Casimir inequalities for the spin-(1, ½) Heisenberg comb on a J₁–J₂ backbone

Each cell n ∈ ℤ has spins aₙ and bₙ of lengths 1 and ½ (ħ = 1), and

H = Σₙ [−2 aₙ·aₙ₊₁ + aₙ·bₙ + 2 aₙ·aₙ₊₂].

Bound the ground-state energy per cell, e, in exact rationals by adding angular momenta.

Bounds and percentage ranges are rounded outwards (lower ends down, upper ends up), but a fraction's decimal after ≈ is rounded to the nearest. The gap and percentages come from the printed bounds.

Averaged over n, let x = ⟨aₙ·aₙ₊₁⟩, y = ⟨aₙ·bₙ⟩ and z = ⟨aₙ·aₙ₊₂⟩, so that e = −2x + y + 2z. A block here is two groups of spins, with one coupling inside each and one between them. The pairs in a group of total length A add up to [A(A + 1) − Σs(s + 1)]/2, and groups of lengths A ≥ B have a scalar product in [−B(A + 1), AB]. A block's lowest level, averaged over its images under the lattice's symmetries, is a linear inequality on the means, and a linear program combines these.

Single bonds give x ≤ 1, y ≥ −1 and z ≥ −2, so e ≥ −2 − 1 − 4 = −7.

Blocks of three spins:
- With a₁ + a₃ of length 0, 1 or 2, −a₂·(a₁ + a₃) + a₁·a₃ is at least 0 − 2 = −2, −1 − 1 = −2 or −2 + 1 = −1, so −2x + z ≥ −2 (the last optimum had −4).
- a₃·(a₁ + a₅) ≥ −1×(2 + 1), so z ≥ −3/2 (was −2).
Then e = (−2x + z) + y + z ≥ −2 − 1 − 3/2 = −9/2 = −4.5. An optimal point is x = 1/4, y = −1, z = −3/2.

Blocks of four spins:
- a₃·(a₁ + b₃ + a₅) ≥ −1×(5/2 + 1), so y + 2z ≥ −7/2 (was −4).
Then e = (−2x + z) + (1/2)y + (1/2)(y + 2z) ≥ −2 − 1/2 − 7/4 = −17/4 = −4.25. An optimal point is x = 3/8, y = −1, z = −5/4. Such blocks of five or six gain nothing in x, y and z alone.

Bring in the uncoupled p = ⟨aₙ·bₙ₊₁ + bₙ·aₙ₊₁⟩/2, q = ⟨aₙ·bₙ₊₂ + bₙ·aₙ₊₂⟩/2, r = ⟨aₙ·bₙ₊₃ + bₙ·aₙ₊₃⟩/2 and t = ⟨aₙ·aₙ₊₄⟩, which must cancel in the end:
- With a₁ + a₃ and a₂ + b₂ of lengths (0, ½), (0, 3/2), (1, ½), (1, 3/2), (2, ½) or (2, 3/2), −2 (a₁ + a₃)·(a₂ + b₂) + a₁·a₃ + 2 a₂·b₂ is at least −4, −1, −4, −3, −3 or −4, so −4x + 2y + z − 4p ≥ −4.
- With b₁ + a₂ + a₄ of length ½, 3/2 or 5/2, −3 a₃·(b₁ + a₂ + a₄) + 2 (b₁·a₂ + b₁·a₄ + a₂·a₄) is at least −3/2 − 4 = −11/2, −9/2 − 1 = −11/2 or −15/2 + 4 = −7/2, so −6x + 2z + 2p − 3q + 2r ≥ −11/2.
- With a₃ + a₄ of length 0, 1 or 2, −4 b₁·(a₃ + a₄) + a₃·a₄ is at least 0 − 2 = −2, −2 − 1 = −3 or −4 + 1 = −3, so x − 4q − 4r ≥ −3.
- With a₁ + b₃ + a₅ of length ½, 3/2 or 5/2, 5 a₃·(a₁ + b₃ + a₅) + 2 (a₁·b₃ + a₁·a₅ + b₃·a₅) is at least −5 − 4 = −9, −25/2 − 1 = −27/2 or −35/2 + 4 = −27/2, so 5y + 10z + 4q + 2t ≥ −27/2.
- With a₁ + a₅ and a₃ + b₃ of lengths (0, ½), (0, 3/2), (1, ½), (1, 3/2), (2, ½) or (2, 3/2), 4 (a₁ + a₅)·(a₃ + b₃) + a₁·a₅ + 8 a₃·b₃ is at least −10, 2, −13, −7, −13 or −13, so 8y + 8z + 8q + t ≥ −13.
- With a₁ + b₂ of length ½ or 3/2, −3 a₅·(a₁ + b₂) + 2 a₁·b₂ is at least −3/2 − 2 = −7/2 or −9/2 + 1 = −7/2, so 2p − 3r − 3t ≥ −7/2.
Then e = (658/5129)(−4x + 2y + z − 4p) + (1182/5129)(−2x + z) + (900/5129)(−6x + 2z + 2p − 3q + 2r) + (6/223)(x − 4q − 4r) + (561/5129)(5y + 10z + 4q + 2t) + (126/5129)(8y + 8z + 8q + t) + (416/5129)(2p − 3r − 3t) ≥ −2632/5129 − 2364/5129 − 4950/5129 − 18/223 − 15147/10258 − 1638/5129 − 1456/5129 = −42055/10258 ≈ −4.0997.

All two-group blocks of up to six among nine consecutive spins (ordered a₁, b₁, a₂, …), with 13 unknowns, give e ≥ −4.0743 from 13 inequalities, a separate certificate that is not printed. The uncoupled p, q, r and t were picked with hindsight, by trying subsets of the means in this program's certificate.

From above, take products of blocks in which two groups at full length are coupled to their least total spin. The projection theorem gives the moments, and a bond between blocks has their product. Periods of 1, 2, 3 and 4 cells were searched.
- Single spins, repeated every four cells: point a₁, a₂, b₃, b₄ up and b₁, b₂, a₃, a₄ down. Then x = (2×1 − 2×1)/4 = 0, y = −1/2 and z = −1, so e ≤ −5/2 = −2.5.
- Pairs: nothing lower was found.
- Up to five spins: nothing lower was found.

Numerically, weighted clusters of 10 spins certify e ≥ −3.735 (0.9 s for the best cluster tried), and a matrix-product state of bond dimension 32 certifies e ≤ −3.393 (2 s). The gap between the rational bounds −4.0743 (from all two-group blocks) and −5/2 is 1.57, about 46% of |e| ≈ 3.393. By the numerical bounds, the rational lower bound's own error is 21 to 44% of that gap.

The matrix-product state has x = 0.131, y = −0.695, z = −1.218, p = −0.064, q = 0.430, r = 0.100 and t = 0.652 (uncertified). Its excess over −42055/10258, which includes its own error, is the sum of each inequality's slack times its multiplier:

inequality | slack | multiplier | product
−4x + 2y + z − 4p ≥ −4 | 1.124 | 658/5129 | 0.144
−2x + z ≥ −2 | 0.520 | 1182/5129 | 0.120
−6x + 2z + 2p − 3q + 2r ≥ −11/2 | 1.060 | 900/5129 | 0.186
x − 4q − 4r ≥ −3 | 1.011 | 6/223 | 0.027
5y + 10z + 4q + 2t ≥ −27/2 | 0.869 | 561/5129 | 0.095
8y + 8z + 8q + t ≥ −13 | 1.788 | 126/5129 | 0.044
2p − 3r − 3t ≥ −7/2 | 1.116 | 416/5129 | 0.091

These products, from the rounded means, add up to 0.707.

With coupling J on the z bonds, e = −2x + y + Jz. Keep to coupled pairs. Other blocks then matter too:
- With a₁ + a₃ of length 0, 1 or 2, −2 a₂·(a₁ + a₃) + a₁·a₃ is at least 0 − 2 = −2, −2 − 1 = −3 or −4 + 1 = −3, so −4x + z ≥ −3.

J | optimal x, y, z | e ≥
0 to 1/2 | 1, −1, 1 | −3 + J
1/2 to 1 | 1/2, −1, −1 | −2 − J
1 to 3 | 3/8, −1, −5/4 | −7/4 − (5/4)J
3 to 8 | 1/4, −1/2, −3/2 | −1 − (3/2)J